An acceptor in a spherical valence band

The Luttinger parameters are γ₁ = 1 and γ₂ = γ₃ = 0.2. With spin-3/2 matrices J, in effective atomic units, H = 0.75p² − 0.2(p·J)² − 1/r. Enclose E, the second level with total angular momentum F = 7/2 and even parity, in the 3D continuum.

Bounds are rounded outwards (lower ones down, upper ones up), and each ε up to which W ≥ 0 is proved is rounded down. Gaps and percentages come from the printed numbers.

The bands' inverse masses are 0.6 and 1.4. The kinetic energy is ½p·Gp for a 12×12 matrix G, whose symmetric choice has eigenvalues 0.2 (×4), 1.2 (×6) and 2 (×2). The momenta commute, so 0.4iε_abc J_c can be added to G_ab for free, which makes them 0.6 (×10) and 3 (×2).

The kinetic energy is at least 0.3p², and the sector's second Coulomb level has n = 4, so E ≥ −1/(2·0.6·4²) ≥ −0.05209.

To prove E ≥ ε, show that H − ε has at most one negative eigenvalue. For a share t of the kinetic energy, write H − ε = [t(p² + λ²)/2 − 1/r] + W. The bracket is diagonal in the Sturmians, which are Coulomb functions with the common exponent λ and ⟨1/r⟩ = 1. Its entries are tλn − 1, with n = radial nodes + ℓ + 1, so only the first few are negative. W is a sum of squares ‖Xψ‖². Projecting each Xψ on a few Sturmians can only lower it, and leaves a finite matrix (Bazley–Fox).

Take t = 0.59, λ = 0.37 and ε = −0.04039, so that W = ½p·(G − 0.59)p + 0.0000045. Drop the last term, which is positive. Let c₁ to c₈ be ψ's coefficients on (nℓ) = 3d, 4d, 5d, 5g, 6d, 6g, 7d, 7g. The bracket is nonnegative on all others, and on these it gives
  −0.3451c₁² − 0.1268c₂² + 0.0915c₃² + 0.0915c₄² + 0.3098c₅² + 0.3098c₆² + 0.5281c₇² + 0.5281c₈².
Projected on n ≤ 6, the term in p·(G − t)p adds
  0.2886(c₁ + 0.3844c₂ − 0.06369c₃ + 0.9385c₄ − 0.1248c₅ + 0.3561c₆ − 0.06240c₇ + 0.1392c₈)²
  + 0.3197(c₂ + 0.4020c₃ − 0.04898c₄ − 0.3247c₅ + 0.9264c₆ − 0.1623c₇ + 0.3621c₈)²
  + 0.2918(c₃ − 0.1219c₄ + 0.006653c₅ − 0.001256c₆ − 0.4038c₇ + 0.9008c₈)²
  + 0.01386(c₄ + 0.2088c₆ − 0.04582c₈)²
  + 0.004742(c₅ − 0.1888c₆ + (2/3)c₇ − 0.4427c₈)²
  + 0.01038(c₆ + (√22/11)c₈)²
  + 0.001850(c₇)²
  + 0.008237(c₈)².
The sum has the diagonal −0.0565, 0.236, 0.436, 0.365, 0.353, 0.632, 0.589, 0.823. Eliminating c₈ down to c₁ gives the pivots 0.823, 0.569, 0.610, 0.333, 0.352, 0.289, 0.030, −0.275. With only one negative pivot, E ≥ −0.04039.

Now every square is projected on n ≤ N + 1. The upper bound is Rayleigh–Ritz's on n ≤ N, with its own λ, and both are checked in interval arithmetic.
N | functions | λ | t | lower | upper | gap/binding | seconds, given λ
4 | 2 | 0.35 | 0.598 | −0.0400 | −0.027 | 0.34 | 0.05
5 | 4 | 0.35 | 0.598 | −0.03846 | −0.0317 | 0.18 | 0.04
7 | 8 | 0.35 | 0.598 | −0.037796 | −0.03761 | 0.0049 | 0.05
9 | 12 | 0.35 | 0.598 | −0.037745 | −0.0377229 | 5.9e-4 | 0.04
12 | 18 | 0.5 | 0.3 | −0.0377327 | −0.03773110 | 4.2e-5 | 0.05
16 | 26 | 0.6 | 0.2 | −0.037731714 | −0.037731621 | 2.5e-6 | 0.06
22 | 38 | 0.6 | 0.2 | −0.0377316409 | −0.0377316338 | 1.9e-7 | 0.08
The binding energy obeys 0.0377316338 ≤ −E ≤ 0.0377316409, and relative gaps use its lower end. The earlier lower bounds fall short of the best upper one by 38% (heaviest mass) and 7.0% (the worked projection).

At N = 12 and λ = 0.5, a small t leaves more Sturmians with tλn < 1, and a large t makes W ≥ 0 fail sooner:
t | 1/(tλ) | W ≥ 0 is proved up to ε = | lower
0.03 | 66.7 | −0.00375 | none found
0.07 | 28.6 | −0.00875 | none found
0.2 | 10.0 | −0.02500 | −0.0377334
0.3 | 6.67 | −0.03750 | −0.0377327
0.44 | 4.55 | −0.05500 | −0.0551

The best Ritz function's moments (uncertified) are ⟨1/r⟩ ≈ 0.0755, ⟨r⟩ ≈ 17.0 and ⟨p²⟩ ≈ 0.111. The weights of ℓ = 2 and 4 are 0.8013 and 0.1987.

Other levels, bounded the same way:
sector | level | lower | upper | level − E ≥ | ≤
F = 3/2, even | 1 | −0.585421 | −0.585404 | −0.547690 | −0.547672
F = 3/2, odd | 1 | −0.196923 | −0.196917 | −0.159192 | −0.159185
F = 5/2, odd | 1 | −0.140356 | −0.140349 | −0.102625 | −0.102617
F = 7/2, even | 1 | −0.062857 | −0.062855 | −0.025126 | −0.025123

Varying a factor on γ₂ and γ₃:
factor | binding at least | at most
0.3 | 0.031038 | 0.031040
0.6 | 0.032619 | 0.032621
0.9 | 0.036084 | 0.036086
1 | 0.037731 | 0.037732